The Hartree–Fock weight in 2-nitrophenol, from energy moments

2-Nitrophenol, C₆H₅NO₃, has the SMILES Oc1ccccc1[N+](=O)[O-], whose order numbers its heavy atoms. It is held planar, with these (y, z) in Å: O1 (2.25, 0.74), C2 (1.08, 0.10), C3 (1.09, −1.31), C4 (−0.09, −2.03), C5 (−1.34, −1.38), C6 (−1.38, 0), C7 (−0.19, 0.74), N8 (−0.28, 2.19), O9 (0.78, 2.85), O10 (−1.39, 2.71), H on O1 (2.05, 1.70). The other hydrogens lie on the outer bisectors, with C–H = 1.09 Å. Ĥ is the Coulomb Hamiltonian of 8 of its 12 valence π electrons (64 electrons in all are frozen) in 8 orbitals: π₃² π₄² π₅² π₆² of Hartree–Fock (RHF) in 6-31G, and the 4 virtual π combinations closest to the STO-3G space. Its rounded integrals define a finite-basis problem, not the continuum one. Energies are in mEh, with totals counted from E(RHF) = −508.797 Eh. The Fock levels are π₃ −517 (23% on O1), π₄ −469 (52% on O9), π₅ −392 (30% on C7), π₆ −350 (30% on C5), π₇ 66 (32% on N8), π₈ 198 (28% on C2), π₉ 207 (28% on C4) and π₁₀ 413 (18% each on C4 and C5). Percentages are uncertified weights of orbitals on atoms and, below, of vectors in excitations i → a of the RHF determinant (only the largest are listed).

ψ is the lowest of 1764 ¹A′ states (in Cs), with energy E₀. Bound w = |⟨Φ|ψ⟩|², for the RHF determinant Φ, from its Lanczos coefficients a_k (diagonal) and b_k, which encode its energy moments, and a sharp floor under the second level. Bounds are rounded outwards. Widths are taken from the printed bounds; other table entries, intermediate steps and diagnostics use unrounded values.

As exceptions, (V/D)², the share of the variance and the share of the slack come from the printed numbers.

The second ¹A′ level (53% π₆ → π₇), rounded down, is β = 131. A verified Cholesky factorization of Ĥ − β plus a rank-one term proves that only ψ lies below it (this step needs the whole matrix, and is not timed below). So w is Φ's whole weight below 131. These are the heaviest excitations in ψ, each with the norm V and mean energy D of its part of ĤΦ, and the first-order weight (V/D)² (all uncertified):
excitation | coupling V | energy D | (V/D)² | weight in ψ
π₄² → π₇² | 114 | 677 | 0.028 | 0.030
π₆² → π₈² | 72 | 643 | 0.013 | 0.013
π₅ π₆ → π₈ π₉ | 77 | 765 | 0.010 | 0.013
π₄² → π₇ π₉ | 74 | 1025 | 0.0052 | 0.0095
π₅² → π₉² | 64 | 753 | 0.0072 | 0.0078

Their V² make up 52% of the variance, b₁² = 255.28². With a₁ = 0, Cantelli's inequality gives w ≥ 131²/(131² + 255.28²) ≈ 0.208. Next, a₂ = 792.91, so the Ritz values are 396.455 ∓ √(396.455² + 255.28²) = −75.08 and 867.99. As E₀ is below the first, averaging (Ĥ − 867.99)² in Φ gives w ≤ (255.28² + 867.99²)/943.07² ≈ 0.921 (Gauss). For the other side, the pivots of the Lanczos matrix minus β start from d₁ = −131, with d₂ = 792.91 − 131 + 255.28²/131 = 1159.4. Closing the chain with a* = β + b₂²/d₂ = 131 + 406.77²/1159.4 = 273.7 makes β an eigenvalue, with the levels −128, 131 and 1063.6 (Gauss–Radau) and the lowest eigenvector (1, −0.5015, 0.5078). No spectrum with these moments has less weight below β (Chebyshev–Markov–Stieltjes), so w ≥ 1/(1 + 0.5015² + 0.5078²) ≈ 0.662.

Repeating this for 10 steps (13 ms to find a_k and b_k), the lowest levels also enclose E₀ (Lehmann, Ritz). The last column uses the uncertified w = 0.8715:
k | a_k | b_k | d_k | a* | E₀ ≥ | E₀ ≤ | w ≥ | w ≤ | width/(1 − w)
1 | 0 | 255 | −131 | −366 | −497.5 | 0 | 0.208 | 1 | 6.2
2 | 793 | 407 | 1159 | 274 | −128.1 | −75.0 | 0.662 | 0.921 | 2.0
3 | 1309 | 607 | 1035 | 487 | −96.5 | −85.7 | 0.816 | 0.891 | 0.58
4 | 1575 | 797 | 1088 | 715 | −91.2 | −88.0 | 0.854 | 0.881 | 0.21
5 | 1809 | 904 | 1094 | 878 | −89.9 | −88.7 | 0.865 | 0.877 | 0.093
6 | 1807 | 895 | 930 | 993 | −89.50 | −89.09 | 0.8693 | 0.8741 | 0.037
7 | 1689 | 776 | 696 | 996 | −89.41 | −89.25 | 0.8704 | 0.8725 | 0.016
8 | 1975 | 822 | 979 | 821 | −89.363 | −89.313 | 0.87100 | 0.87180 | 0.0062
9 | 1884 | 904 | 1063 | 899 | −89.347 | −89.328 | 0.87126 | 0.87159 | 0.0026
10 | 2021 | 938 | 1122 | 916 | −89.3400 | −89.3336 | 0.87137 | 0.87151 | 0.0011

At k = 3, 74% of the slack is in the lower bound, whose spectrum puts 0.10 at 131. The true second level has 0.0011, and the heaviest excited levels have 0.014 at 182 (55% π₅ → π₇), 0.0069 at 404 (26% π₅ π₆ → π₇ π₈) and 0.010 at 628 (33% π₄² → π₇²), uncertified. Lowering β to 21 or −45 would leave w ≥ 0.676 or 0.286. Knowing E₀ = −89.34 would give Eckart's w ≥ 131/220.34 ≈ 0.594, and Gordon's w ≤ 1/(1 + (89.34/255.28)²) ≈ 0.891, and then [0.835, 0.878] at k = 2, [0.8643, 0.8739] at k = 3 and [0.8694, 0.8725] at k = 4.